A two-dimensional exciton on an ionized donor: a lower bound from the local energy, built term by term

Particles 1 and 2 move in the xy plane with masses 1 and 5 and charges −1 and 1, around a fixed particle 3 of charge 1. The distances of 1 and 2 from 3 are a and b, and from each other u. Throughout, ∇² stands for Σ∇ᵢ²/mᵢ and ∇f·∇g for Σ∇ᵢf·∇ᵢg/mᵢ, summed over the moving particles. E is the ground-state energy. In units with ħ = 1, in which the Coulomb energy of unit charges at unit distance is 1,
  H = −∇²/2 + V, with V = −1/a + 1/b − 1/u.
A large variational calculation gives E ≈ −2.25468 (computed), and the continuum starts at −2. The task is to prove a lower bound without a basis set.

The configurations are |a − b| ≤ u ≤ a + b. The cosines of the triangle's angles at 1, 2 and 3 are c₁ = (a² + u² − b²)/(2au), c₂ = (b² + u² − a²)/(2bu) and c = (a² + b² − u²)/(2ab). The lowest state is unique and has no nodes, so it is a function of a, b and u. With Δ = ∇²,
  |∇a|² = 1, |∇b|² = 1/5, |∇u|² = 6/5, ∇a·∇b = 0, ∇a·∇u = c₁, ∇b·∇u = c₂/5, Δa = 1/a, Δb = 1/(5b), Δu = 6/(5u).

The local energy of φ = exp(−S) is
  W = Hφ/φ = V + ΔS/2 − |∇S|²/2.
For any state ψ of this form, integration by parts gives ⟨ψ|H − W|ψ⟩ = ∫|∇ψ − ψ∇φ/φ|²/2 ≥ 0, so E ≥ inf W (Barta's inequality). Here S must be finite inside the region. It may have cusps, but no kink across a surface, which would add a delta function to W. W is concave in the coefficients of S, so optimizing them is a convex problem with one constraint for each configuration, and only a few constraints are active. Adding a multiple of f to S changes W at the rate Δf/2 − ∇S·∇f. It can raise the best bound by at most its coefficient times the sum of these rates, weighted by the active constraints' Lagrange multipliers. Limits are for ε → 0⁺. Where W diverges, the constraint is that its leading coefficient is not negative, and the rates are those of that coefficient. The rates use the printed coefficients. Multipliers and optimized values are only computed. The multipliers add up to 1, apart from those where W diverges, and negligible ones are left out. “Proved” means that W ≥ the bound, with its denominators cleared, was verified rigorously for all configurations by Bernstein subdivision. Proved bounds are rounded down, and the gaps and their percentages come from the bounds and E as printed.

Start with S = αa + βb + γu, for which
  W = (α − 2)/(2a) + (β + 10)/(10b) + (3γ − 5)/(5u) − α²/2 − β²/10 − 3γ²/5 − αγc₁ − βγc₂/5.
With γ = 1.67, β = 0 and α = 2, E ≥ −7.1 is proved, which leaves a gap of 4.8 to the computed E.
At the optimum, the active constraints are:
  (1) a = 1, b = 1/ε, u = 1/ε + 1 (particle 2 far away, in line on opposite sides of 3): W → −α²/2 − αγ − β²/10 − βγ/5 − 3γ²/5 + α/2 − 1, multiplier 0.5
  (2) a = 1/ε + 1, b = 1/ε, u = 1 (both far away, in line on the same side of 3): W → −α²/2 − αγ − β²/10 + βγ/5 − 3γ²/5 + 3γ/5 − 1, multiplier 0.5
  (3) a = ε, b = 1 + ε, u = 1 (particle 1 at 3, in line on the same side of 3): εW → α/2 − 1, multiplier 6.8
  (4) a = 1 + ε, b = 1, u = ε (particles 1 and 2 together): εW → 3γ/5 − 1, multiplier 6.2
Constraint (1) lies on a = ℓ, b = 1/ε, u = 1/ε + ℓ for some ℓ, where
  W → (α − 2)/(2ℓ) − (α + γ)²/2 − (β + γ)²/10.

Each new term comes from a scan of simple ones, with constants sized from the variational wave function. Every candidate in turn is added, with all the coefficients roughly optimized, and one is picked by how much of the gap it closes, with a penalty for a long Δf. The other candidates shown are sampled afterwards, favouring those that gain, but leaving out any that beat it or nearly tie. Pairs of the candidates shown are tried too, though some may be skipped. A pair is kept only if it looks clearly better than those tried that include the term picked and have no tiny coefficient. The search also tries dropping a term that it added earlier, or changing any constant in it. These tries are reported only when they are adopted.

Round 1. About 190 candidates are tried for a term δf, including these:
  f = au/(a + u), Δf = (6a⁴ + 4a³u − 10ab²u + 5au³ + 5u⁴)/(5au(a + u)³).
  f = ln(5 + a² + u²), Δf = 4(55 + a² + 5b²)/(5(5 + a² + u²)²).
  f = u²/(3 + u), Δf = 24/(5(3 + u)) − 6u/(3 + u)² + 12u²/(5(3 + u)³).
  f = (a − b)²/(3 + u)², Δf = 2(a − b)/(a(3 + u)²) − 2(a − b)/(5b(3 + u)²) + 12/(5(3 + u)²) − 12(a − b)²/(5u(3 + u)³) + 8(a − b)(c₂ − 5c₁)/(5(3 + u)³) + 36(a − b)²/(5(3 + u)⁴).
  f = bu/(b + u), Δf = −(2a²bu − 6b⁴ + 4b³u − bu³ − u⁴)/(5bu(b + u)³).
One more from the sample is left out, because its weighted sum of rates is unreliable.
With all the coefficients optimized again:
  f | rates at (1), (2), (3), (4) | weighted sum | best δ | bound
  au/(a + u) | −3.2, −3.4, 0.5, 0.6 | 3.8 | 0.38 | −5.7
  ln(5 + a² + u²) | 0, 0, 0, 0 | 0 | no gain (meaning under about 1% of what is left to gain)
  u²/(3 + u) | −4.0, −1.3, 0, 0 | −2.7 | −0.23 | −6.8
  (a − b)²/(3 + u)² | 0, −0.38, −0.063, 0 | −0.62 | no gain
  bu/(b + u) | −1.1, −3.4, 0, 0.6 | 1.5 | 0.49 | −6.7
Keep au/(a + u), so that S = αa + βb + γu + δau/(a + u).
With δ = 0.38, γ = 1.3, β = 0.3 and α = 1.62, E ≥ −5.8 is proved, which leaves a gap of 3.5.
At the optimum, the active constraints are:
  (1) a = 1/ε, b = 1/ε², u = 1/ε² + 1/ε (both far away, in line on opposite sides of 3): W → −α²/2 − αγ − αδ − β²/10 − βγ/5 − 3γ²/5 − γδ − δ²/2, multiplier 0.71
  (2) a = 1/ε² + 1/ε, b = 1/ε², u = 1/ε (both far away, in line on the same side of 3): W → −α²/2 − αγ − αδ − β²/10 + βγ/5 + βδ/5 − 3γ²/5 − 6γδ/5 − 3δ²/5, multiplier 0.29
  (3) a = ε, b = 1 + ε, u = 1 (particle 1 at 3, in line on the same side of 3): εW → α/2 + δ/2 − 1, multiplier 5
  (4) a = ε, b = 1.262ε, u = 0.262ε (both at 3, in line on the same side of 3): the coefficient of 1/ε in W, multiplier 1.6

Round 2. About 190 candidates are tried for a term ηf, including these:
  f = bu/(b + u).
  f = 1/(0.5 + a + u), Δf = −1/(a(0.5 + a + u)²) − 6/(5u(0.5 + a + u)²) + 2(11 + 10c₁)/(5(0.5 + a + u)³).
  f = ln(0.2 + a − b + u), Δf = 1/(a(0.2 + a − b + u)) − 1/(5b(0.2 + a − b + u)) + 6/(5u(0.2 + a − b + u)) − 2(6 + 5c₁ − c₂)/(5(0.2 + a − b + u)²).
  f = 1/(0.5 + a + b), Δf = −1/(a(0.5 + a + b)²) − 1/(5b(0.5 + a + b)²) + 12/(5(0.5 + a + b)³).
  f = ab/(0.5 + a + b)², Δf = a/(5b(0.5 + a + b)²) + b/(a(0.5 + a + b)²) − 6a/(5(0.5 + a + b)³) − 6b/(0.5 + a + b)³ + 36ab/(5(0.5 + a + b)⁴).
  f = 1/(0.5 + b + u), Δf = −1/(5b(0.5 + b + u)²) − 6/(5u(0.5 + b + u)²) + 2(7 + 2c₂)/(5(0.5 + b + u)³).
One more from the sample is left out, because its weighted sum of rates is unreliable.
With all the coefficients optimized again:
  f | rates at (1), (2), (3), (4) | weighted sum | best η | bound
  bu/(b + u) | −0.985, −3.58, 0, 1.07 | −0.026 | no gain
  1/(0.5 + a + u) | 0, 0, −0.22, −11 | −19 | −0.27 | −4.3
  ln(0.2 + a − b + u) | 0, 0, 2.5, 14 | 35 | no gain
  1/(0.5 + a + b) | 0, 0, −0.22, −2.3 | −4.8 | −0.82 | −4.5
  ab/(0.5 + a + b)² | 0, 0, 0.22, 0 | 1.1 | no gain
  1/(0.5 + b + u) | 0, 0, 0, −9.5 | −15 | −0.63 | −4.5
Keep 1/(0.5 + a + u), so that S = αa + βb + γu + δau/(a + u) + η/(0.5 + a + u).
With η = −0.3, δ = 1.4, γ = 0.54, β = 0.9 and α = 0.9, E ≥ −4.4 is proved, which leaves a gap of 2.1.
At the optimum, the active constraints are:
  (1) a = 0.089, b = 0.426, u = 0.515 (in line on opposite sides of 3): multiplier 0.37
  (2) a = 0.522, b = 0.433, u = 0.089 (in line on the same side of 3): multiplier 0.32
  (3) a = 1/ε, b = 1/ε², u = 1/ε² + 1/ε (both far away, in line on opposite sides of 3): W → −α²/2 − αγ − αδ − β²/10 − βγ/5 − 3γ²/5 − γδ − δ²/2, multiplier 0.24
  (4) a = 0.1, b = 0.19, u = 0.09 (in line on the same side of 3): multiplier 0.07

Round 3. About 190 candidates are tried for a term ζf, including these:
  f = (a − b)/(0.3 + u), Δf = 1/(a(0.3 + u)) − 1/(5b(0.3 + u)) − 6(a − b)/(5u(0.3 + u)²) + 2(c₂ − 5c₁)/(5(0.3 + u)²) + 12(a − b)/(5(0.3 + u)³).
  f = ln(1 + b² + u²), Δf = 4(7 + a² + 5b²)/(5(1 + b² + u²)²).
  f = 1/(5 + b + u), Δf = −1/(5b(5 + b + u)²) − 6/(5u(5 + b + u)²) + 2(7 + 2c₂)/(5(5 + b + u)³).
  f = (u − a)²/(0.3 + b), Δf = −2(u − a)/(a(0.3 + b)) + 12(u − a)/(5u(0.3 + b)) + 2(11 − 10c₁)/(5(0.3 + b)) − (u − a)²/(5b(0.3 + b)²) − 4c₂(u − a)/(5(0.3 + b)²) + 2(u − a)²/(5(0.3 + b)³).
  f = u(a − b)/(0.5 + a + b).
  f = (a − b)/(1 + u), Δf = 1/(a(1 + u)) − 1/(5b(1 + u)) − 6(a − b)/(5u(1 + u)²) + 2(c₂ − 5c₁)/(5(1 + u)²) + 12(a − b)/(5(1 + u)³).
With all the coefficients optimized again:
  f | rates at (1), (2), (3), (4) | weighted sum | best ζ | bound
  (a − b)/(0.3 + u) | 0.32, −14, 0, 22 | −2.8 | −0.10 | −4.05
  ln(1 + b² + u²) | −1.1, 2.0, 0, 2.4 | 0.40 | 0.17 | −4.26
  1/(5 + b + u) | 0.073, −0.13, 0, −0.22 | −0.030 | −9.0 | −4.15
  (u − a)²/(0.3 + b) | −5.5, −6.7, −0.29, 8.5 | −3.7 | −0.48 | −3.06
  u(a − b)/(0.5 + a + b) | 3.1, 0.84, −2.6, −1.9 | 0.66 | 0.43 | −4.12
  (a − b)/(1 + u) | 1.0, −3.4, 0, 5.7 | −0.32 | −0.28 | −4.26
Keep (u − a)²/(0.3 + b), so that S = αa + βb + γu + δau/(a + u) + η/(0.5 + a + u) + ζ(u − a)²/(0.3 + b).
With ζ = −0.48, η = −0.2, δ = −0.2, γ = 1.08, β = 0.5 and α = 1.43, E ≥ −3.11 is proved, which leaves a gap of 0.86.
At the optimum, the active constraints are:
  (1) a = 0.137, b = 0.388, u = 0.393 (82° apart as seen from 3): multiplier 0.54
  (2) a = 1.06/ε, b = 0.08/ε, u = 1.02/ε (both far away, 58° apart as seen from 3): multiplier 0.33
  (3) a = 0.387, b = 0.377, u = 0.102 (15° apart as seen from 3): multiplier 0.1
  (4) a = 0.381, b = 0.356, u = 0.025 (in line on the same side of 3): multiplier 0.03

Round 4. The term au/(a + u) now adds little, as the others alone can reach −3.09.
Drop it, so that S = αa + βb + γu + η/(0.5 + a + u) + ζ(u − a)²/(0.3 + b).
With ζ = −0.41, η = −0.2, γ = 1.02, β = 0.7 and α = 1.4, E ≥ −3.1 is proved, which leaves a gap of 0.85.
At the optimum, the active constraints are:
  (1) a = 0.109, b = 0.384, u = 0.401 (91° apart as seen from 3): multiplier 0.37
  (2) a = 1.05/ε, b = 0.07/ε, u = 1.02/ε (both far away, 63° apart as seen from 3): multiplier 0.35
  (3) a = 0.371, b = 0.367, u = 0.106 (17° apart as seen from 3): multiplier 0.28

Round 5. About 190 candidates are tried for a term δf, including these:
  f = (b − u)²/(2 + b + u)³, Δf = 2(b − u)/(5b(2 + b + u)³) − 12(b − u)/(5u(2 + b + u)³) + 2(7 − 2c₂)/(5(2 + b + u)³) − 3(b − u)²/(5b(2 + b + u)⁴) − 18(b − u)²/(5u(2 + b + u)⁴) + 12(b − u)/(2 + b + u)⁴ + 12(7 + 2c₂)(b − u)²/(5(2 + b + u)⁵).
  f = b/(2 + a + u), Δf = 1/(5b(2 + a + u)) − b/(a(2 + a + u)²) − 6b/(5u(2 + a + u)²) − 2c₂/(5(2 + a + u)²) + 2b(11 + 10c₁)/(5(2 + a + u)³).
  f = ln(1 + a − b + u), Δf = 1/(a(1 + a − b + u)) − 1/(5b(1 + a − b + u)) + 6/(5u(1 + a − b + u)) − 2(6 + 5c₁ − c₂)/(5(1 + a − b + u)²).
  f = ln(1 + a² + b² + u²), Δf = 12(4 + a² + 5b²)/(5(1 + a² + b² + u²)²).
  f = (a − b)²/(0.3 + u), Δf = 2(a − b)/(a(0.3 + u)) − 2(a − b)/(5b(0.3 + u)) + 12/(5(0.3 + u)) − 6(a − b)²/(5u(0.3 + u)²) + 4(a − b)(c₂ − 5c₁)/(5(0.3 + u)²) + 12(a − b)²/(5(0.3 + u)³).
  f = ln(0.5 + (a − b)²), Δf = 2(a − b)/(a(0.5 + (a − b)²)) − 2(a − b)/(5b(0.5 + (a − b)²)) + 12/(5(0.5 + (a − b)²)) − 24(a − b)²/(5(0.5 + (a − b)²)²).
  f = ln(10 + a² + b² + u²), Δf = 12(40 + a² + 5b²)/(5(10 + a² + b² + u²)²).
With all the coefficients optimized again:
  f | rates at (1), (2), (3) | weighted sum | best δ | bound
  (b − u)²/(2 + b + u)³ | 0.045, 0, −0.0013 | 0.016 | 0.98 | −3.08
  b/(2 + a + u) | −0.12, 0, −0.11 | −0.075 | −0.56 | −3.06
  ln(1 + a − b + u) | 0.93, 0, 1.8 | 0.85 | 0.093 | −3.02
  ln(1 + a² + b² + u²) | 1.7, 0, 2.1 | 1.2 | 0.42 | −2.79
  (a − b)²/(0.3 + u) | 0.20, −2.1, 2.9 | 0.15 | no gain
  ln(0.5 + (a − b)²) | −0.81, 0, 2.4 | 0.37 | no gain
  ln(10 + a² + b² + u²) | 0.25, 0, 0.29 | 0.17 | 0.36 | −3.03
Keep ln(1 + a² + b² + u²), so that S = αa + βb + γu + η/(0.5 + a + u) + ζ(u − a)²/(0.3 + b) + δ ln(1 + a² + b² + u²).
With δ = 0.4, ζ = −0.5, η = −0.2, γ = 0.89, β = −0.2 and α = 1.23, E ≥ −2.82 is proved, which leaves a gap of 0.57.

So far, S = 1.23a − 0.2b + 0.89u − 0.2/(0.5 + a + u) − 0.5(u − a)²/(0.3 + b) + 0.4 ln(1 + a² + b² + u²)
gives E ≥ −2.82. The gap is 12% of the first one, and 220% of the binding energy. Optimized, all the terms give −2.79, and leaving out one that was added earlier would give:
  without 1/(0.5 + a + u): −7.0
  without (u − a)²/(0.3 + b): −7.0

The search went further. Those steps are left out, as each gained little or was not proved, but they did lead to a better bound. The best one proved is E ≥ −2.73, which leaves a gap of 0.48, and comes from
  S = 1.29a − 0.1b + 0.93u − 0.2/(0.5 + a + u) − 0.49(u − a)²/(0.3 + b) + 0.35 ln(1 + a² + b² + u²) + 0.22b²/(0.5 + a + u).